Whole electrons as constraints: boron trichloride (BCl₃) as the B–Cl1 bond stretches, (10e, 9o)

The model geometry is planar D3h, with these bond lengths in Å: each B–Cl 1.74. From there B–Cl1 is set to r = 1.74, 3.5, 4.4 and 5.6 Å, the pieces moving rigidly. At each point H is the Coulomb Hamiltonian of 10 electrons in the 9 active orbitals of a ¹A₁ CASSCF/cc-pVDZ solution, with 23 inner orbitals (11 a₁, 1 a₂, 3 b₁, 8 b₂) kept full. This finite model is defined by its integrals in double precision, and its lower bounds say nothing about the continuum.

The active orbitals are rotated to diagonalize their Löwdin population on one side of the bond, A (Cl1), assigned to A if that exceeds ½, and made natural within each side. At 5.6 Å, A has orbital 1 of these (C2v labels):
1 (a₁): Cl1 3p
2 (a₂): nonbonding π; Cl2/Cl3 3p 100%
3 (b₁): π(B–Cl2, B–Cl3); Cl2/Cl3 3p 82%, B 2p 17%
4 (a₁): σ(B–Cl2, B–Cl3); Cl2/Cl3 3p 68%, B 2s 24%
5 (b₂): σ(B–Cl2, B–Cl3); Cl2/Cl3 3p 74%, B 2p 23%
6 (a₁): on B; B 2p 54%, B 2s 36%
7 (b₁): π*(B–Cl2, B–Cl3); B 2p 70%, Cl2/Cl3 3p 16%, non-valence 14%
8 (a₁): σ*(B–Cl2, B–Cl3); Cl2/Cl3 3p 27%, B 2s 24%, B 2p 22%, non-valence 19%
9 (b₂): σ*(B–Cl2, B–Cl3); B 2p 41%, Cl2/Cl3 3p 22%, non-valence 29%

E(r) is H's lowest singlet eigenvalue, in millihartree (mEh) from −1403.386 hartree, and the stretching energy is E(5.6 Å) − E(1.74 Å). Do the density-matrix lower bounds share out fractions of an electron, and what does it buy to forbid that?

Energy bounds are rounded outwards (lower ones down, upper ones up). The gaps and percentages that follow come from the printed numbers.

⟨H⟩ is linear in the one- and two-electron density matrices (the moments), so its minimum under conditions that every state obeys is a lower bound, here certified in interval arithmetic. The minimizing moments are called the optimum. With annihilators a, occupations n = a†a and their total N, ⟨B†B⟩ ≥ 0 for any linear combination B of monomials aa (D), a†a† (Q) or a†a (G). For aaa (T1) or a†aa (T2), the three-electron terms cancel in ⟨B†B + BB†⟩ ≥ 0. The moments are spin-invariant, and obey the sum rules ⟨X(N − 10)⟩ = ⟨XS_z⟩ = 0 for X = 1 or a†a.

A count K, meaning a sum of occupations with integer coefficients, has integer eigenvalues, so ⟨(K − j)(K − j − 1)⟩ ≥ 0 for every whole j. This cut is linear in the moments. It says that if ⟨K⟩ has the fractional part f, then K's variance is at least f(1 − f), where G only asks for 0.

Full CI gives a numerically exact trial state Ψ, and a stretching energy of 159.507 mEh. Each lower bound below is followed by its gap to the trial energy, as a share of that. N_A counts the active electrons on A, and is listed by its mean and variance (rounded and uncertified).
r | E ≤ | N_A in Ψ | E ≥ by DQG | its N_A | E ≥ by DQG+T1+T2 | its N_A
1.74 Å | 0.156 | 1.292, 0.385 | −7.51 (4.8%) | 1.291, 0.381 | −0.040 (0.12%) | 1.292, 0.385
3.5 Å | 149.423 | 1.064, 0.074 | 137.93 (7.2%) | 1.070, 0.079 | 149.048 (0.24%) | 1.064, 0.075
4.4 Å | 158.802 | 1.004, 0.005 | 147.68 (7.0%) | 1.009, 0.011 | 158.422 (0.24%) | 1.004, 0.005
5.6 Å | 159.663 | 1.000, 0.000 | 148.70 (6.9%) | 1.004, 0.004 | 159.277 (0.24%) | 1.000, 0.000
At 5.6 Å neither optimum clearly breaks the cut for N_A, but other counts can still be too sharp.

At 5.6 Å, Ψ has the leading weights |122221000⟩ 0.967, |122111011⟩ 0.0053, |121211101⟩ 0.0038, |121121110⟩ 0.0036 (digits are occupations), and the mean occupations 1.00, 1.99, 1.99, 1.98, 1.98, 1.00, 0.02, 0.02, 0.02. The DQG optimum has 1.00, 1.98, 1.98, 1.97, 1.97, 1.00, 0.03, 0.03, 0.02. A search over coefficients 0 and ±1 now adds, at first one at a time, cuts that are violated by over 0.001 (n with no arrow counts both spins). Each line describes the optimum under the cuts above it, only the first few are shown, and a sum marked ≈ was taken before rounding. From DQG, each line's cut is the best of up to six tried.

From DQG, where E ≥ 148.70:
K = n₄↑ + n₅ + n₆ + n₇↓ + n₈ + n₉ − n₁ has the mean 3.027 and the variance 0.015, below 0.027×0.973 = 0.026 (in Ψ, 3.021 and 0.027). Imposing ⟨(K − 3)(K − 4)⟩ ≥ 0 gives E ≥ 148.80, with 0.9% of the gap closed.
K = n₁ − n₇↓ − n₉↓ has the mean 0.9783 and the variance 0.0171, below 0.9783×0.0217 = 0.0212 (in Ψ, 0.9787 and 0.0242). Imposing ⟨K(K − 1)⟩ ≥ 0 gives E ≥ 148.84, with 1.3% of the gap closed so far.
K = n₁↑ + n₂↑ + n₃↑ + n₆↑ + n₇↑ − n₁↓ − n₂↓ − n₃↓ − n₇↓ has the mean 0.5012 and the variance 0.2450, below 0.5012×0.4988 = 0.2500 (in Ψ, 0.4999 and 0.2539). Imposing ⟨K(K − 1)⟩ ≥ 0 gives E ≥ 148.88, with 1.6% of the gap closed so far.
K = n₄↑ + n₇↓ + n₈↑ + n₉↑ − n₁ has the mean 0.0243 and the variance 0.0189, below 0.0243×0.9757 = 0.0237 (in Ψ, 0.0223 and 0.0269). Imposing ⟨K(K − 1)⟩ ≥ 0 gives E ≥ 148.94, with 2.2% of the gap closed so far.

At 3.5 Å, the orbitals are 1 [Cl1 3p, a₁], 2 [nonbonding π, a₂], 3 [π(B–Cl2, B–Cl3), b₁], 4 [σ(B–Cl2, B–Cl3), a₁], 5 [σ(B–Cl2, B–Cl3), b₂], 6 [on B, a₁], 7 [π*(B–Cl2, B–Cl3), b₁], 8 [σ*(B–Cl2, B–Cl3), a₁] and 9 [σ*(B–Cl2, B–Cl3), b₂], with the first on A. Ψ has the leading weights |122221000⟩ 0.890, |222220000⟩ 0.067, |022222000⟩ 0.0072, |122111011⟩ 0.0050, and the mean occupations 1.06, 1.99, 1.99, 1.98, 1.98, 0.94, 0.02, 0.02, 0.02. The DQG optimum has 1.07, 1.98, 1.98, 1.97, 1.97, 0.94, 0.03, 0.03, 0.02.

From DQG, where E ≥ 137.93:
K = n₁↑ + n₂↑ + n₃↑ + n₇↑ has the mean 2.5309 and the variance 0.2466, below 0.5309×0.4691 = 0.2490 (in Ψ, 2.5323 and 0.2516). Imposing ⟨(K − 2)(K − 3)⟩ ≥ 0 gives E ≥ 137.98, with 0.4% of the gap closed.
K = n₁ + n₆ has the mean 2.0092 and the variance 0.0067, below 0.0092×0.9908 = 0.0091 (in Ψ, 2.0009 and 0.0042). Imposing ⟨(K − 2)(K − 3)⟩ ≥ 0 gains next to nothing.

The lower bounds after up to 14 such cuts each (at most 12 a round), with the share of each gap that the cut for N_A alone closes, and that all of them close (– if the search found none violated by over 0.001 at the start, or there was no gap):
r | DQG and cuts | N_A alone | all cuts | DQG+T1+T2 and cuts | N_A alone | all cuts
1.74 Å | −7.40 (4.7%) | – | 1.4% | −0.040 (0.12%) | – | –
3.5 Å | 138.00 (7.2%) | – | 0.6% | 149.048 (0.24%) | – | –
4.4 Å | 147.75 (6.9%) | – | 0.6% | 158.422 (0.24%) | – | –
5.6 Å | 149.04 (6.7%) | – | 3.1% | 159.277 (0.24%) | – | –

At 5.6 Å, DQG with cuts (7.6 s, the whole search included) is still looser than DQG+T1+T2 without (5.9 s). In this orbital space the stretching energy is at least 148.70 − 0.156 = 148.544 mEh by DQG, and at least 159.277 − 0.156 = 159.121 by DQG+T1+T2.